19 to 80 nucleons held together by a nuclear force without exchange

N identical fermions move in the three-dimensional continuum at zero total momentum, with H = Σpᵢ²/2m + Σv(rᵢⱼ) over all pairs and v(r) = 61 exp(−r²) − 60 exp(−(r/1.8)²). Units are MeV and fm, with ħ²/m = 41.47. They have four spin–isospin states. Bound the bottom E of the spectrum when these hold 5 + 5 + 5 + 4, 10 + 10 + 10 + 9 or 20 + 20 + 20 + 20 particles.

Bounds are rounded outwards (lower ones down, upper ones up), with each boson energy in the summary rounded up. Gaps come from the printed numbers.

Pairs. At zero total momentum H is the sum over pairs of ap² + v with a = 82.94/N (Hall–Post), so an even pair is above that operator's lowest even level, and an odd pair above its lowest odd one (0 if there is none). Even pairs outnumber odd ones by at most Σ(column − row) over the Young diagram whose columns are the spin populations.
Stars. H is also half the sum, over each choice of a central particle, of the others moving independently around it in ap² + v with a = 41.47/(N − 1) (Lévy-Leblond). They must fill its levels by Pauli's rule. Let Fₙ be the sum of the lowest n states; labels such as 1p count the levels within a partial wave. A spin state with n particles then contributes [(N − n)Fₙ + nFₙ₋₁]/2.
Upper bounds come from determinants of oscillator orbitals, the lowest being exp(−r²/2s), filled in the order x, y, z, xx, xy, xz, yy, …. With Q quanta, their internal kinetic energy is 41.47(Q + (3/2)(N − 1))/2s, and their potential energy is a sum of Talmi integrals Iₖ, the means of v in the densities r²ᵏ exp(−r²/2s).

N = 5 + 5 + 5 + 4. At a ≈ 4.365 the even and odd levels are at least −14.99 and −10.02. The diagram gives −9, so at least 90 of the 171 pairs are odd, and E ≥ 81 × (−14.99) + 90 × (−10.02) ≥ −2116. At a ≈ 2.304 the lowest states are at or above −17.42 (1s), −14.55 (1p ×3) and −10.18 (1d ×5), so E ≥ 21 F₅ + 15 F₄ + 2 F₃ = 21 × (−71.25) + 15 × (−61.07) + 2 × (−46.52) ≥ −2506. The determinant has Q = 18 and ⟨H⟩ = 933.075/s + (3783/64)I₀ + (591/8)I₁ + (699/32)I₂ + (45/4)I₃ + (315/64)I₄. At s = 0.741, I₀, I₁, … ≈ −18.5019, −17.1138, −13.5229, −9.99604, −7.14778, so ⟨H⟩ ≈ 1259.2 − 2800.9 and E ≤ −1541.

N = 10 + 10 + 10 + 9. At a ≈ 2.127 the even and odd levels are at least −17.68 and −15.01. The diagram gives −114, so on average at least 427.5 of the 741 pairs are odd, and E ≥ 313.5 × (−17.68) + 427.5 × (−15.01) ≥ −11960. At a ≈ 1.091 the lowest states are at or above −19.45 (1s), −18.07 (1p ×3), −15.68 (1d ×5) and −12.59 (1f ×7), so E ≥ 43.5 F₁₀ + 30 F₉ + 4.5 F₈ = 43.5 × (−164.65) + 30 × (−152.06) + 4.5 × (−136.38) ≥ −12338. The determinant has Q = 58 and ⟨H⟩ = 2384.525/s + (11163/64)I₀ + (2413/8)I₁ + (1447/32)I₂ + 140I₃ + (5103/64)I₄. At s = 0.516, I₀, I₁, … ≈ −18.5705, −19.6925, −17.6952, −14.7787, −11.8770, so ⟨H⟩ ≈ 4621.2 − 12995.0 and E ≤ −8373.

N = 20 + 20 + 20 + 20. At a ≈ 1.037 the even and odd levels are at least −19.56 and −18.25. The diagram gives −640, so at least 1900 of the 3160 pairs are odd, and E ≥ 1260 × (−19.56) + 1900 × (−18.25) ≥ −59321. At a ≈ 0.5249 the lowest states are at or above −20.87 (1s), −20.22 (1p ×3), −19.00 (1d ×5), −17.32 (1f ×7) and −15.27 (1g ×9), so E ≥ 120 F₂₀ + 40 F₁₉ = 120 × (−358.85) + 40 × (−343.58) ≥ −56806. The determinant has Q = 180 and ⟨H⟩ = (2475759/400)/s + ⟨V⟩. At s = 0.372, ⟨H⟩ ≈ 16638 − 57181 and E ≤ −40543.

Summary. The first bound puts every pair in the even level. The gap is between the best lower bound and the upper one, relative to the size of the lower bound.
N | no Pauli rule | parity | stars | upper bound | gap
5 + 5 + 5 + 4 | −2564 | −2116 | −2506 | −1541 | 27% (parity)
10 + 10 + 10 + 9 | −13101 | −11960 | −12338 | −8373 | 30% (parity)
20 + 20 + 20 + 20 | −61810 | −59321 | −56806 | −40543 | 29% (stars)
Subtracting the energy of a Gaussian state of as many bosons proves that antisymmetry costs at least −2116 + 2440 = 324 for N = 19 and −11960 + 12115 = 155 for N = 39; for the rest it proves nothing.